Temple's bound as a function of the coupling for a quadratic-plus-quartic potential in two dimensions

(a) A particle in two dimensions has H = −∇² + V with V = 4r² + gP and P = 2r⁴ − r² (ħ²/2m = 1). E₀ is its lowest energy with angular momentum ℓ = 1. Enclose E₀ by explicit functions of a small g ≥ 0.
(b) As in (a), with V = 9r² + gP.

Bounds are rounded outwards (lower ones down, upper ones up). Percentage gaps come from the rounded numbers as printed.

(a) Writing ψ = re^(iθ)f(r) makes f a radial function in 4 dimensions, with ∇²f = f″ + 3f′/r and weight r³.

At g = 0, φ = e^(−r²) has energy 8 and the next level is 16. As
  P + 1/8 = 2r⁴ − r² + 1/8 = 2(r² − 1/4)² ≥ 0
the next level stays at or above 16 − g/8. Averaging over the normalized φ², ⟨rⁿ⁺²⟩/⟨rⁿ⟩ = (n + 4)/4, so ⟨r²⟩ = 1, ⟨r⁴⟩ = 3/2, ⟨r⁶⟩ = 3, ⟨r⁸⟩ = 15/2, ⟨r¹⁰⟩ = 45/2, ⟨r¹²⟩ = 315/4, ⟨r¹⁴⟩ = 315 and ⟨r¹⁶⟩ = 2835/2. Then
  ⟨P⟩ = ⟨2r⁴ − r²⟩ = 3 − 1 = 2
  ⟨P²⟩ = ⟨4r⁸ − 4r⁶ + r⁴⟩ = 30 − 12 + 3/2 = 39/2
so for g < 64/17, Temple's inequality puts E₀ between η = 8 + 2g and η − (31/2)g²/(8 − 17g/8).

The state f = (1 + gh)φ with h = −r⁴/8 − r²/4 + 7/16 has ⟨h⟩ = 0 and cancels the first order, leaving (H − η)f = g²Rφ with R = (P − 2)h = −r⁸/4 − 3r⁶/8 + 11r⁴/8 + r²/16 − 7/8. Here
  ⟨h²⟩ = ⟨r⁸/64 + r⁶/16 − 3r⁴/64 − 7r²/32 + 49/256⟩ = 15/128 + 3/16 − 9/128 − 7/32 + 49/256 = 53/256
  ⟨R⟩ = ⟨−r⁸/4 − 3r⁶/8 + 11r⁴/8 + r²/16 − 7/8⟩ = −15/8 − 9/8 + 33/16 + 1/16 − 7/8 = −7/4
  ⟨hR⟩ = ⟨r¹²/32 + 7r¹⁰/64 − 3r⁸/16 − 33r⁶/64 + 89r⁴/128 + 63r²/256 − 49/128⟩ = 315/128 + 315/128 − 45/32 − 99/64 + 267/256 + 63/256 − 49/128 = 23/8
  ⟨R²⟩ = ⟨r¹⁶/16 + 3r¹⁴/16 − 35r¹²/64 − 17r¹⁰/16 + 73r⁸/32 + 53r⁶/64 − 615r⁴/256 − 7r²/64 + 49/64⟩ = 2835/32 + 945/16 − 11025/256 − 765/32 + 1095/64 + 159/64 − 1845/512 − 7/64 + 49/64 = 49833/512
So the squared norm is N = 1 + 53g²/256, and the form of H − η is q = 23g³/8 − 7g²/4. With Δ = 8 − 17g/8, Temple's inequality reads (Δq − g⁴⟨R²⟩)/(ΔN − q) ≤ E₀ − η ≤ q/N while ΔN > q, that is
  (−14g² + 855g³/32 − 52961g⁴/512)/(8 − 17g/8 + 109g²/32 − 6789g³/2048) ≤ E₀ − η ≤ (23g³/8 − 7g²/4)/(1 + 53g²/256)
Both sides start with the second-order term −7g²/4.

The earlier formula gives the better lower bound at g = 1/3. At three couplings, the best bounds on E₀ and their gap as a share of the second-order term are
g | lower | upper | numerical (uncertified) | size of that term | gap
1/14 | 8.13467 | 8.13499 | 8.13483 | 0.00893 | 3.6%
1/5 | 8.3334 | 8.3534 | 8.3462 | 0.0700 | 29%
1/3 | 8.430 | 8.581 | 8.535 | 0.194 | 78%

(b) At g = 0, φ = e^(−3r²/2) has energy 12 and the next level is 24. As
  P + 1/8 = 2r⁴ − r² + 1/8 = 2(r² − 1/4)² ≥ 0
the next level stays at or above 24 − g/8. Averaging over the normalized φ², ⟨rⁿ⁺²⟩/⟨rⁿ⟩ = (n + 4)/6, so ⟨r²⟩ = 2/3, ⟨r⁴⟩ = 2/3, ⟨r⁶⟩ = 8/9, ⟨r⁸⟩ = 40/27, ⟨r¹⁰⟩ = 80/27, ⟨r¹²⟩ = 560/81, ⟨r¹⁴⟩ = 4480/243 and ⟨r¹⁶⟩ = 4480/81. Then
  ⟨P⟩ = ⟨2r⁴ − r²⟩ = 4/3 − 2/3 = 2/3
  ⟨P²⟩ = ⟨4r⁸ − 4r⁶ + r⁴⟩ = 160/27 − 32/9 + 2/3 = 82/27
so for g < 288/19, Temple's inequality puts E₀ between η = 12 + 2g/3 and η − (70/27)g²/(12 − 19g/24).

The state f = (1 + gh)φ with h = −r⁴/12 − r²/12 + 1/9 has ⟨h⟩ = 0 and cancels the first order, leaving (H − η)f = g²Rφ with R = (P − 2/3)h = −r⁸/6 − r⁶/12 + 13r⁴/36 − r²/18 − 2/27. Here
  ⟨h²⟩ = ⟨r⁸/144 + r⁶/72 − 5r⁴/432 − r²/54 + 1/81⟩ = 5/486 + 1/81 − 5/648 − 1/81 + 1/81 = 29/1944
  ⟨R⟩ = ⟨−r⁸/6 − r⁶/12 + 13r⁴/36 − r²/18 − 2/27⟩ = −20/81 − 2/27 + 13/54 − 1/27 − 2/27 = −31/162
  ⟨hR⟩ = ⟨r¹²/72 + r¹⁰/48 − r⁸/24 − 5r⁶/144 + 11r⁴/216 − 2/243⟩ = 70/729 + 5/81 − 5/81 − 5/162 + 11/324 − 2/243 = 265/2916
  ⟨R²⟩ = ⟨r¹⁶/36 + r¹⁴/36 − 49r¹²/432 − r¹⁰/24 + 71r⁸/432 − r⁶/36 − 49r⁴/972 + 2r²/243 + 4/729⟩ = 1120/729 + 1120/2187 − 1715/2187 − 10/81 + 355/1458 − 2/81 − 49/1458 + 4/729 + 4/729 = 2924/2187
So the squared norm is N = 1 + 29g²/1944, and the form of H − η is q = 265g³/2916 − 31g²/162. With Δ = 12 − 19g/24, Temple's inequality reads (Δq − g⁴⟨R²⟩)/(ΔN − q) ≤ E₀ − η ≤ q/N while ΔN > q, that is
  (−62g²/27 + 4829g³/3888 − 98603g⁴/69984)/(12 − 19g/24 + 10g²/27 − 1597g³/15552) ≤ E₀ − η ≤ (265g³/2916 − 31g²/162)/(1 + 29g²/1944)
Both sides start with the second-order term −31g²/162.

The earlier formula gives the better lower bound at g = 3/2. At three couplings, the best bounds on E₀ and their gap as a share of the second-order term are
g | lower | upper | numerical (uncertified) | size of that term | gap
1/4 | 12.15570 | 12.15614 | 12.15593 | 0.0120 | 3.7%
2/3 | 12.3642 | 12.3868 | 12.3785 | 0.0850 | 27%
3/2 | 12.46 | 12.89 | 12.73 | 0.431 | 99.8%